Effective mass along ∇x from the ground state's density, in a hexagonal lattice with plane group p3

In the infinite continuum, H = −∇² + (∇²√ρ)/√ρ has ground state √ρ, where

ρ = 1 + 0.15 C₁ − 0.1 C₂ − 0.15 C₃
C₁ = sin x − sin y − sin(x − y)
C₂ = sin(2x − y) − sin(x − 2y) − sin(x + y)
C₃ = sin 2x − sin 2y − sin(2x − 2y)

The coordinates are the phases of the reciprocal basis vectors, in which ∇² = ∂x² + ∂x∂y + ∂y². For small k along ∇x the lowest band is φ|k|². Bound φ = m/m*, which is also a mean-field condensate's superfluid fraction at this density.

Bounds are rounded outwards (lower ones down, upper ones up). Percentages come from the printed numbers.

For periodic u, the state √ρ exp(iκ(x + u)) has energy κ²J, where J = ⟨ρ|∇(x + u)|²⟩ is a mean over the cell. The best u is exact to order κ², so φ = min J. Subdividing the cell proves 0.22 ≤ ρ ≤ 1.78, so φ ≥ 0.22. By Cauchy–Schwarz, any conserved current also gives a lower bound. A uniform one gives φ ≥ 1/⟨1/ρ⟩ ≥ 0.89. At fixed x, ρ averages to 1 + 0.15 sin x − 0.15 sin 2x, so the best u(x) gives the harmonic mean of that, φ ≤ 0.977.

Any u has a residual r = ∇·ρ∇(x + u), and correcting it would lower J by exactly ⟨r (−∇·ρ∇)⁻¹ r⟩. Replacing ρ there by its extremes puts the minimum between J − R/0.22 and J − R/1.78, where R = ⟨r (−∇²)⁻¹ r⟩. These 33 waves are needed, with −∇²f = tf:

wave | t | mean square
f₁ = cos x | 1 | 1/2
f₂ = cos(x − y) | 1 | 1/2
f₃ = cos y | 1 | 1/2
f₄ = cos(2x − y) | 3 | 1/2
f₅ = cos(x + y) | 3 | 1/2
f₆ = cos 2x | 4 | 1/2
f₇ = cos(2x − 2y) | 4 | 1/2
f₈ = cos 2y | 4 | 1/2
f₉ = sin x | 1 | 1/2
f₁₀ = sin(x − y) | 1 | 1/2
f₁₁ = sin y | 1 | 1/2
f₁₂ = sin(2x − y) | 3 | 1/2
f₁₃ = sin(x + y) | 3 | 1/2
f₁₄ = sin(x − 2y) | 3 | 1/2
f₁₅ = sin 2x | 4 | 1/2
f₁₆ = sin(2x − 2y) | 4 | 1/2
f₁₇ = sin 2y | 4 | 1/2
f₁₈ = sin(3x − y) | 7 | 1/2
f₁₉ = sin(3x − 2y) | 7 | 1/2
f₂₀ = sin(2x + y) | 7 | 1/2
f₂₁ = sin(2x − 3y) | 7 | 1/2
f₂₂ = sin(x + 2y) | 7 | 1/2
f₂₃ = sin(x − 3y) | 7 | 1/2
f₂₄ = sin 3x | 9 | 1/2
f₂₅ = sin(3x − 3y) | 9 | 1/2
f₂₆ = sin 3y | 9 | 1/2
f₂₇ = sin(4x − 2y) | 12 | 1/2
f₂₈ = sin(2x + 2y) | 12 | 1/2
f₂₉ = sin(4x − y) | 13 | 1/2
f₃₀ = sin(4x − 3y) | 13 | 1/2
f₃₁ = sin(3x + y) | 13 | 1/2
f₃₂ = sin(x + 3y) | 13 | 1/2
f₃₃ = sin 4x | 16 | 1/2

∇x·∇C₁ = f₁ − 0.5 f₂ − 0.5 f₃, ∇x·∇C₂ = 1.5 f₄ − 1.5 f₅ and ∇x·∇C₃ = 2 f₆ − f₇ − f₈. So u = 0 has r = 0.15 f₁ − 0.075 f₂ − 0.075 f₃ − 0.15 f₄ + 0.15 f₅ − 0.3 f₆ + 0.15 f₇ + 0.15 f₈ and R = 0.15²×(1/2)/1 + 0.075²×(1/2)/1 + 0.075²×(1/2)/1 + 0.15²×(1/2)/3 + 0.15²×(1/2)/3 + 0.3²×(1/2)/4 + 0.15²×(1/2)/4 + 0.15²×(1/2)/4 ≈ 0.04125, giving 0.812 ≤ φ ≤ 0.977, which gains nothing from below. Next vary u in f₁, f₄, f₅ and f₆.

−∇·(C₁∇f₁) = (1/4) f₁₀ + (1/4) f₁₁ − (3/4) f₁₂ − (3/4) f₁₃ + f₁₅
−∇·(C₂∇f₁) = −(1/4) f₁₀ + (1/4) f₁₁ − (1/2) f₁₆ + (1/2) f₁₇ + (5/4) f₁₈ − (5/4) f₂₀
−∇·(C₃∇f₁) = −(1/2) f₉ − f₁₉ − f₂₂ + (3/2) f₂₄
−∇·(C₁∇f₄) = (3/4) f₉ − (3/4) f₁₀ − (3/2) f₁₅ + (3/2) f₁₆ + (9/4) f₁₈ − (9/4) f₁₉
−∇·(C₂∇f₄) = (3/4) f₁₃ + (3/4) f₁₄ − (9/4) f₂₄ − (9/4) f₂₅ + 3 f₂₇
−∇·(C₃∇f₄) = −(3/2) f₂₀ + (3/2) f₂₁ + 3 f₂₉ − 3 f₃₀
−∇·(C₁∇f₅) = (3/4) f₉ − (3/4) f₁₁ − (3/2) f₁₅ + (3/2) f₁₇ + (9/4) f₂₀ − (9/4) f₂₂
−∇·(C₂∇f₅) = −(3/4) f₁₂ + (3/4) f₁₄ + (9/4) f₂₄ + (9/4) f₂₆ − 3 f₂₈
−∇·(C₃∇f₅) = −(3/2) f₁₈ − (3/2) f₂₃ + 3 f₃₁ − 3 f₃₂
−∇·(C₁∇f₆) = −f₉ + (3/2) f₁₂ + (3/2) f₁₃ − (5/2) f₁₈ − (5/2) f₂₀ + 3 f₂₄
−∇·(C₂∇f₆) = (1/2) f₁₀ − (1/2) f₁₁ − 2 f₁₉ + 2 f₂₂ + (7/2) f₂₉ − (7/2) f₃₁
−∇·(C₃∇f₆) = f₁₆ + f₁₇ − 3 f₂₇ − 3 f₂₈ + 4 f₃₃

With coefficients c₁, c₄, c₅ and c₆, J = 1 − 0.15 c₁ + 0.15 c₄ − 0.15 c₅ + 0.3 c₆ + 0.5 c₁² + 1.5 c₄² + 1.5 c₅² + 2 c₆². Near its minimum, u = 0.15 f₁ − 0.05 f₄ + 0.05 f₅ − 0.07 f₆ has J ≈ 0.9701 and
r = −0.075 f₂ − 0.075 f₃ − 0.02 f₆ + 0.15 f₇ + 0.15 f₈ − 0.02175 f₉ − 0.0185 f₁₀ + 0.00725 f₁₁ + 0.028875 f₁₂ + 0.028875 f₁₃ − 0.0225 f₁₅ − 0.00675 f₁₆ − 0.01425 f₁₇ − 0.001875 f₁₈ − 0.025375 f₁₉ − 0.050625 f₂₀ − 0.01125 f₂₁ − 0.019625 f₂₂ − 0.01125 f₂₃ + 0.08775 f₂₄ + 0.01125 f₂₅ + 0.01125 f₂₆ + 0.0165 f₂₇ + 0.0165 f₂₈ − 0.047 f₂₉ + 0.0225 f₃₀ + 0.047 f₃₁ − 0.0225 f₃₂ − 0.042 f₃₃.
Then R ≈ 0.0131 (its largest parts being 21% from f₇, 21% from f₂ and 21% from f₈), so 0.910 ≤ φ ≤ 0.963. The best u has the symmetry of ∇x·∇ρ, and all such waves up to a cutoff give:

symmetrized waves in u | J ≤ | φ ≥ | φ ≤ | width/(1 − φ) | time
18 with t ≤ 4 | 0.9569 | 0.9483 | 0.9558 | 16% | 0.6 ms
42 with t ≤ 12 | 0.9552 | 0.9523 | 0.9549 | 5.7% | 0.5 ms
96 with t ≤ 27 | 0.95441 | 0.95427 | 0.95439 | 0.26% | 0.9 ms
222 with t ≤ 61 | 0.9543603 | 0.9543564 | 0.9543598 | 0.0074% | 3 ms
378 with t ≤ 103 | 0.95435894 | 0.95435879 | 0.95435892 | 0.00028% | 5 ms

So 1.04782381 ≤ m*/m ≤ 1.04782396. Second order in ρ − 1 gives 1 − 0.04125, which is provably too high, by about 9.6% of 1 − φ.

Changing the modulation gives:

ρ | second order | certified φ
1 + 0.075 C₁ − 0.05 C₂ − 0.075 C₃ | 0.9897 | [0.9894, 0.9895]
1 − 0.1 C₂ − 0.15 C₃ | 0.9756 | [0.9748, 0.9749]
1 + 0.15 C₁ − 0.15 C₃ | 0.9663 | [0.9626, 0.9627]
1 + 0.15 C₁ − 0.1 C₂ | 0.9756 | [0.9748, 0.9749]